Diffusion coefficient of an exclusion process whose hops depend on four neighbours

Each site of an infinite chain is empty (0) or holds a particle (1). Strings of adjacent sites change at these rates:
001000 ⇌ 000100: 5 both ways
001001 ⇌ 000101: 5 both ways
001010 ⇌ 000110: 1 both ways
001011 ⇌ 000111: 1 both ways
011000 ⇌ 010100: 1 both ways
011001 ⇌ 010101: 1 both ways
011010 ⇌ 010110: 1 both ways
011011 ⇌ 010111: 1 both ways
101000 ⇌ 100100: 5 both ways
101001 ⇌ 100101: 5 both ways
101010 ⇌ 100110: 1 both ways
101011 ⇌ 100111: 1 both ways
111000 ⇌ 110100: 1 both ways
111001 ⇌ 110101: 1 both ways
111010 ⇌ 110110: 1 both ways
111011 ⇌ 110111: 5 both ways
In equilibrium the sites are independent, and 0, 1 have probabilities 2/3, 1/3. Particles are conserved, so there is no gap: if nothing else is conserved, hydrodynamics predicts that a wave of small wave number k relaxes at the rate Dk². Bound the Green–Kubo coefficient D.

Bounds are rounded outwards (lower ones down, upper ones up). Percentages come from the printed bounds, and the one after “at least” is rounded down.

The density is 1/3, and the particle number's variance per site is χ = 2/9. By the Varadhan–Spohn formula, Dχ is the infimum of ΣPc(d + δG)². The sum is over the forward moves, of probability P, rate c and particle displacement d, and δG is the change in any weighted count G of local patterns. G = 0 gives Dχ ≤ (32/729)(5) + (16/729)(5) + (16/729) + (8/729) + (16/729) + (8/729) + (8/729) + (4/729) + (16/729)(5) + (8/729)(5) + (8/729) + (4/729) + (8/729) + (4/729) + (4/729) + (2/729)(5) = 458/729, so D ≤ 229/81.

Upper bounds. Let N count a pattern, with * for any site. Scaling one count optimally removes b²/A, where b = ΣPc·d·δG and A = ΣPc·δG². For G = N(1*11) − N(11*1), the flux Pc splits by (d, δG) as (1, −1): 320/6561, (1, 0): 2978/6561, (1, 1): 752/6561, (1, 2): 8/729. The distinct gains from a pattern of up to 5 sites that contains no 0, alone or less its mirror image:
G | b | A | D ≤
N(1*11) | 32/729 | 680/6561 | 2.744
N(1**11) | 32/6561 | 0.1418 | 2.827
N(1*111) | 128/6561 | 848/19683 | 2.788
N(1*11) − N(11*1) | 64/729 | 1360/6561 | 2.660
N(1**11) − N(11**1) | 64/6561 | 0.2189 | 2.826
N(1*111) − N(111*1) | 256/6561 | 0.08102 | 2.743
Together, N(1*11) − N(11*1) and N(1**11) − N(11**1) have A = [[12240,−4752], [−4752,12928]]/59049 and b = (64/729, 64/6561). The weights −A⁻¹b = (−0.514, −0.234) remove b·A⁻¹b, and give D ≤ 2.614.

Lower bounds. Take other reversible rates a, of either sign, on the same moves, such that forward minus backward rates in a window equal h(window less its last site) − h(window less its first). Then ΣPa·δG = 0 for every G, and Cauchy–Schwarz gives Dχ ≥ (ΣPad)²/Σ(Pa²/c).
With each rule padded to 6 sites, take a = 6 for 001000→000100, 5 for 001001→000101, 2 for 001010→000110, 3 for 001011→000111, 2 for 011000→010100, 1 for 011001→010101, 1 for 011011→010111, 5 for 101000→100100, 4 for 101001→100101, 1 for 101010→100110, 2 for 101011→100111, 3 for 111000→110100, 2 for 111001→110101, 1 for 111010→110110, 2 for 111011→110111, and otherwise 0. Then h = 6[**1**] − [**1*1] − 4[**11*] + 2[**111] + [*1**1] + 3[*1*1*] − 2[*1*11] − 4[*11**] + 2[*111*] + [1**1*] − [1*1**] − 2[11*1*] + 2[111**], where brackets test a pattern. So Dχ ≥ (20/27)²/(3728/3645), and D ≥ 2.414.

Optimizing over all patterns, or all such rates, within a window:
sites | independent choices of a | D ≥ | D ≤ | seconds
2 | – | – | 2.828 | <0.01
3 | – | – | 2.828 | <0.01
4 | – | – | 2.660 | <0.01
5 | – | – | 2.614 | 0.01
6 | 4 | 2.420 | 2.584 | 0.04
7 | – | – | 2.577 | 0.2
8 | 10 | 2.524 | 2.574 | 0.7
10 | 32 | 2.548 | – | 1

So 2.548 ≤ D ≤ 2.574, a width of 1.0% of the upper bound. The uncorrelated estimate G = 0 is too high by at least 9.8%. With the same rates at other densities (a on 8 sites, G on 7):
density | bound from G = 0 | D ≥ | D ≤
1/19 | 4.591 | 4.574 | 4.578
1/7 | 3.941 | 3.847 | 3.867
3/5 | 2.159 | 1.628 | 1.773
9/11 | 2.925 | 2.481 | 2.690